Ground-state bootstrap of coupled anharmonic modes

On the whole of ℝ², with ħ = 1, H = ½(p_x² + p_y²) + V and
  V = 0.5x⁴ + 0.5y² + 0.25y⁴ − xy² − 0.1xy³.
Bound the ground energy E₀ on both sides.

Bounds, including derived ones, are rounded outwards (lower ones down, upper ones up). Widths, growth factors and percentages come from the printed numbers, and keep two significant digits.

The partial derivatives of V are
  V_x = 2x³ − 0.1y³ − y²
  V_y = −0.3xy² + y³ − 2xy + y
Stationarity, ⟨[H, O]⟩ = 0, gives
  O = xp_x: ⟨p_x²⟩ = 2⟨x⁴⟩ − 0.1⟨xy³⟩ − ⟨xy²⟩
  O = yp_y: ⟨p_y²⟩ = −0.3⟨xy³⟩ + ⟨y⁴⟩ − 2⟨xy²⟩ + ⟨y²⟩
  O = p_x: 2⟨x³⟩ − 0.1⟨y³⟩ − ⟨y²⟩ = 0
  O = p_y: −0.3⟨xy²⟩ + ⟨y³⟩ − 2⟨xy⟩ + ⟨y⟩ = 0
So E₀ = ⟨ε⟩, with ε = 1.5x⁴ − 0.3xy³ + 0.75y⁴ − 2.5xy² + y².

Every state has ⟨O†O⟩ ≥ 0, and the ground state also has ⟨O†[H, O]⟩ ≥ 0, as O cannot lower its energy. For O = ∂_x + W, with a polynomial W, these are ⟨P⟩ ≥ 0 and ⟨N⟩ ≥ 0, where
  P = xV_x + W² − W_x, N = ½V_xx − 2WV_x + 0.5|∇W|², and likewise in the other variables.

From below:
  O = ∂_x + 0.01 + 0.96x − 0.03y + 0.31x² + 0.13xy − 0.68y²: P₁ = 2.0961x⁴ + 0.0806x³y − 0.4047x²y² − 0.2768xy³ + 0.4624y⁴ + 0.5952x³ + 0.231x²y − 2.3134xy² + 0.0408y³ + 0.9278x² − 0.055xy − 0.0127y² − 0.6008x − 0.1306y − 0.9599
  O = ∂_y + 0.04 − 0.01x + 1.1y − 0.13x² − 0.26xy − 0.02y²: P₂ = 0.0169x⁴ + 0.0676x³y + 0.0728x²y² − 0.2896xy³ + 1.0004y⁴ + 0.0026x³ − 0.2808x²y − 2.5716xy² − 0.044y³ − 0.0103x² − 0.0428xy + 2.2084y² + 0.2592x + 0.128y − 1.0984
  ε − 0.5P₁ − 0.5P₂ = 0.4435x⁴ − 0.0741x³y + 0.16595x²y² − 0.0168xy³ + 0.0186y⁴ − 0.2989x³ + 0.0249x²y − 0.0575xy² + 0.0016y³ − 0.45875x² + 0.0489xy − 0.09785y² + 0.1708x + 0.0013y + 1.02915
This equals 0.87 + vᵀGv, where the positive pivots of G's Gaussian elimination show that it is a sum of squares:
  v = (y², xy, x², y, x, 1), G = [0.0186, −0.0084, 0.079, 0.0008, −0.027, −0.05; −0.0084, 0.00795, −0.03705, −0.00175, 0.014, 0.024; 0.079, −0.03705, 0.4435, −0.00155, −0.14945, −0.26; 0.0008, −0.00175, −0.00155, 0.00215, 0.00045, 0.00065; −0.027, 0.014, −0.14945, 0.00045, 0.06125, 0.0854; −0.05, 0.024, −0.26, 0.00065, 0.0854, 0.15915], pivots ≈ 0.019, 0.0042, 0.11, 0.0014, 0.010, 0.0020
Hence E₀ ≥ 0.87.

From above:
  O = ∂_x + 2.8x: N₃ = −11.2x⁴ + 0.56xy³ + 5.6xy² + 3x² + 3.92
  O = ∂_y + 2.1y: N₄ = 1.26xy³ − 4.2y⁴ + 8.4xy² − 0.3xy − 2.7y² − x + 2.705
  −ε − 0.15N₃ − 0.22N₄ + 0.02V_x + 0.02V_y = 0.18x⁴ − 0.0612xy³ + 0.174y⁴ + 0.04x³ − 0.194xy² + 0.018y³ − 0.45x² + 0.026xy − 0.426y² + 0.22x + 0.02y − 1.1831
This equals −1.92 + vᵀGv:
  v = (y², xy, x², y, x, 1), G = [0.174, −0.0306, −0.008, 0.009, −0.097, −0.22; −0.0306, 0.016, 0, 0, 0.016, 0.03; −0.008, 0, 0.18, −0.016, 0.02, −0.26; 0.009, 0, −0.016, 0.014, −0.017, 0.01; −0.097, 0.016, 0.02, −0.017, 0.07, 0.11; −0.22, 0.03, −0.26, 0.01, 0.11, 0.7369], pivots ≈ 0.17, 0.011, 0.18, 0.012, 0.0053, 0.025
Hence E₀ ≤ 1.92.

Give weight 1 to x and y and weight 2 to each momentum. Both conditions, for all O up to a total weight, and stationarity, for products of two such O, form a semidefinite program in the moments. Its least and greatest ⟨H⟩ bound E₀, and its duals are checked exactly. The width between the bounds is relative to the zero-point energy, E₀ − min V ≈ 1.09.

constraints | free moments | lower | upper | width | seconds
⟨V⟩ with position moments only | 14 | −0.0001 | none | — | 0.02
weight 2, without ⟨O†[H, O]⟩ ≥ 0 | 11 | 0.881 | none | — | 0.03
weight 2 (8 operators) | 17 | 0.881 | 1.691 | 0.74 | 0.04
weight 3 (16 operators) | 35 | 1.0823 | 1.132 | 0.046 | 0.1
weight 4 (30 operators) | 52 | 1.088606 | 1.08964 | 9.5×10⁻⁴ | 0.5
weight 5 (50 operators) | 85 | 1.08864704 | 1.0886485 | 1.3×10⁻⁶ | 3
weight 6 (80 operators) | 115 | 1.08864714 | 1.08864716 | 1.8×10⁻⁸ | 14

Trial states give E₀ ≤ 1.116 (Hartree product) and E₀ ≤ 1.08864715 (44 oscillator states a variable). The bootstrap's upper bound passes the first at weight 4.

With constraints left out at weight 4, each bound's distance from the opposite end of the best interval, [1.08864714, 1.08864715], grows by the factor in brackets:

restriction | lower | upper
no product of two momenta | 1.08839 (×6.2) | 1.0902 (×1.6)
⟨O†O⟩ only without momenta | 0.924 (×4000) | 1.193 (×110)
⟨O†O⟩ only to weight 3 | 1.0866 (×50) | 1.103 (×14)
no O of weight 4 acts on x | 1.0857 (×72) | 1.112 (×24)
no O of weight 4 acts on y | 1.0868 (×45) | 1.102 (×13)

The same constraints bound other means. The further columns are uncertified.

mean of | certified at weight 4 | a loose optimum at weight 2, without ⟨O†[H, O]⟩ ≥ 0 | Hartree product state
x | [0.2130, 0.2148] | 0.17 | 0.20
y | [0.0424, 0.0437] | 0.041 | 0.013
x² | [0.4092, 0.4112] | 0.54 | 0.39
y² | [0.4245, 0.4263] | 0.50 | 0.39
xy | [0.0326, 0.0340] | 0.037 | 0.0026
x⁴ | [0.4417, 0.4432] | 0.34 | 0.41
p_x² | [0.7295, 0.7307] | 0.53 | 0.73

The covariance of x and y is in [0.0232, 0.0250], so they are correlated. The variance of y is at least 0.422, so the dipole sum rule makes its polarizability at least 4 × 0.422² ≥ 0.712. A Gaussian with variances 0.34 and 0.38, centred at (0.18, 0.01), gives E₀ ≤ 1.1334, above the best upper bound by 4.1% of the zero-point energy.